Ising model on the lattice of corner-sharing octahedra, with J₁, J₂, J₂′ and Y

The infinite lattice of corner-sharing octahedra consists of the integer points (x, y, z) with exactly one odd coordinate, with metric R² = x² + y² + z². Each site has a spin σ = ±1, and H = Σ J σᵢσⱼ + Σ Y σᵢσⱼσₖσₗ, counting each pair once, with couplings labelled by symmetry class. Y acts on every image of the square (1,0,0), (0,1,0), (2,1,0), (1,2,0) (1 per site).

class | R² | example | pairs per site
1 | 2 | (1,0,0) to (0,1,0) | 4
2 | 4 | (0,1,0) to (2,1,0), ends share 2 class-1 neighbours | 2
2′ | 4 | (−1,0,0) to (1,0,0), ends share 4 class-1 neighbours | 1

Bound the ground-state energy per site, E₀, for (J₁, J₂, J₂′, Y) = (8, −8, 9, 1), (8, −1, 2, 2), (4, 1, 1, −1) and (6, 7, −1, 3).

With spatial averages C = ⟨σᵢσⱼ⟩ and U = ⟨σᵢσⱼσₖσₗ⟩, the energy per site is E = 4J₁C₁ + 2J₂C₂ + J₂′C₂′ + YU. An inequality that holds in every state of a small cluster can be averaged over all the cluster's symmetry images. That makes it a linear constraint on these moments in any configuration, periodic or not. Below, a, b, c, … are the values on a cluster's sites, in order, and brackets give the classes of their pairs. Each step adds a constraint that the last optimum violates, and minimizes E again. The steps were picked from a wider search, with the final certificate known.

For (8, −8, 9, 1), E = 32C₁ − 16C₂ + 9C₂′ + U. Term by term, E ≥ −58 at the moments (C₁, C₂, C₂′, U) = (−1, 1, −1, −1).
On the equilateral triangle a (1,0,0), b (0,1,0), c (0,0,1) [all pairs in class 1], ⟨(a+b+c)²⟩ = 3 + 6C₁ ≥ 1, as the sum is odd, so L₁ = 1 + 3C₁ ≥ 0. It was −2 at the last optimum; now linear programming gives E ≥ −110/3 at (−1/3, 1, −1, −1).
On the right triangle a (−1,0,0), b (1,0,0), c (0,1,0) [ac, bc in class 1; ab in 2′], (a+b+c)² ≥ 1 gives L₂ = 1 + 2C₁ + C₂′ ≥ 0. It was −2/3; now E ≥ −92/3 at (−1/3, 1, −1/3, −1).
On the square a (1,0,0), b (0,1,0), c (2,1,0), d (1,2,0), add these lines, whose means follow the arrows:
  −(ad + bc) → −2C₂
  abcd → U
Over 2⁴ states the least sum is −1, so L₃ = 1 − 2C₂ + U ≥ 0. It was −2; now E ≥ −86/3 at (−1/3, 1, −1/3, 1).
On a (0,−1,0), b (−1,0,0), c (1,0,0), d (0,1,0), e (0,0,1) [ab, ac, ae, bd, be, cd, ce, de in 1; ad, bc in 2′], ⟨(a+b+c+d+e)²⟩ = 5 + 16C₁ + 4C₂′ ≥ 1, so L₄ = 1 + 4C₁ + C₂′ ≥ 0. It was −2/3; now E ≥ −24 at (0, 1, −1, 1).
The certificate is E + 24 = L₃ + 8L₄ + 14(1 − C₂) + (1 + C₂′), in which no term is negative. From above, a search of periodic cells suggests σ = −1 only at (1,0,0), (0,1,0), (2,1,0), (1,2,0), (0,0,1), (2,0,1), (0,2,1), (2,2,1), (1,0,2), (0,1,2), (2,1,2), (1,2,2), with periods (4,0,0), (0,4,0), (0,0,4) (24-site cell). Per cell 48 of 96, 0 of 48 and 24 of 24 pairs are antiparallel, which matches the optimum, so E₀ = −24.
Relative to the ordering energy (a uniformly random configuration’s energy minus this one’s), 24, the gap went 142%, 53%, 28%, 19%, 0, and dropping one constraint reopens it to 8.3% (L₃) or 19% (L₄). For general couplings the multipliers are Y on L₃, J₁ on L₄, −2J₂ − 2Y on (1 − C₂) and J₂′ − J₁ on (1 + C₂′). Varying Y alone, the proof holds for 0 ≤ Y ≤ 8.

For (8, −1, 2, 2), E = 32C₁ − 2C₂ + 2C₂′ + 2U. With L₁ to L₄, E ≥ −12 at (−1/3, 0, 1/3, −1).
On the square a (1,0,0), b (0,1,0), c (2,1,0), d (1,2,0) [ab, ac, bd, cd in 1; ad, bc in 2; abcd in U], ⟨(1−a)(1−b)(1−c)(1−d) + (1+a)(1+b)(1+c)(1+d)⟩ = 2 + 8C₁ + 4C₂ + 2U, so L₅ = 1 + 4C₁ + 2C₂ + U ≥ 0. It was −4/3; now E ≥ −34/3 at (−1/3, 1/3, 1/3, −1/3).
The certificate is E + 34/3 = (22/3)L₁ + (3/2)L₃ + 2L₄ + (1/2)L₅. Take σ = −1 only at (1,0,0), (0,0,1), (0,0,3), with periods (2,2,0), (2,0,2), (0,2,2) (6-site cell). Per cell 16 of 24, 4 of 12 and 2 of 6 pairs are antiparallel, which matches the optimum, so E₀ = −34/3.
Relative to the ordering energy, 34/3, the gap went 5.9%, 0, and dropping one constraint reopens it to 32% (L₁), 24% (L₃), 12% (L₄) or 5.9% (L₅). As C₂′ = 1/3 − (4/3)L₁ + L₄, any configuration within ε of E₀ has 1/3 − (2/11)ε ≤ C₂′ ≤ 1/3 + (1/2)ε.

For (4, 1, 1, −1), E = 16C₁ + 2C₂ + C₂′ − U. With L₁ to L₅, E ≥ −20/3 at (−1/3, −1/3, 1/3, 1).
The certificate is E + 20/3 = (8/3)L₁ + L₄ + L₅ + 2(1 − U). Take σ = −1 only at (0,1,0), (1,2,0), (0,0,1), (1,2,2), (0,3,2), (0,0,3), with periods (2,0,2), (2,0,−2), (0,4,0) (12-site cell). Per cell 32 of 48, 16 of 24 and 4 of 12 pairs are antiparallel, which matches the optimum, so E₀ = −20/3.
Relative to the ordering energy, 20/3, dropping one constraint reopens the gap to 20% (L₁), 10% (L₄) or 20% (L₅). The simpler choice of σ = −1 only at (1,0,0), (0,0,1), (0,0,3), with periods (2,2,0), (2,0,2), (0,2,2) (6-site cell) has moments (−1/3, 1/3, 1/3, −1/3), so the certificate's nonzero term is 1 − U = 4/3, and it lies 2·(4/3) = 8/3 above the lower bound.

For (6, 7, −1, 3), E = 24C₁ + 14C₂ − C₂′ + 3U. With L₁ to L₅, E ≥ −12 at (0, −1, 1, 1).
The certificate is E + 12 = 6L₅ + 2(1 + C₂) + (1 − C₂′) + 3(1 − U). Take σ = −1 only at (1,0,0), (3,0,0), (0,1,0), (0,3,0), (0,0,1), (0,0,3), with periods (2,2,2), (2,−2,2), (−2,2,2) (12-site cell). Per cell 24 of 48, 24 of 24 and 0 of 12 pairs are antiparallel, which matches the optimum, so E₀ = −12.
Relative to the ordering energy, 12, dropping one constraint reopens the gap to 117% (L₅). For general couplings the multipliers are J₁ on L₅, 2J₂ − 2J₁ on (1 + C₂), −J₂′ on (1 − C₂′) and J₁ − Y on (1 − U). Varying J₂ alone, the proof holds for J₂ ≥ 6. Below 6 the structure is beaten by σ = −1 only at (0,1,0), (1,2,0), (0,3,0), (0,0,1), (1,2,2), (0,0,3), with periods (2,0,2), (2,0,−2), (0,4,0) (12-site cell), with moments (−1/3, −1/3, 1, 1).

The searches whose results were kept took 0.08 s, with candidate clusters and inequalities already listed.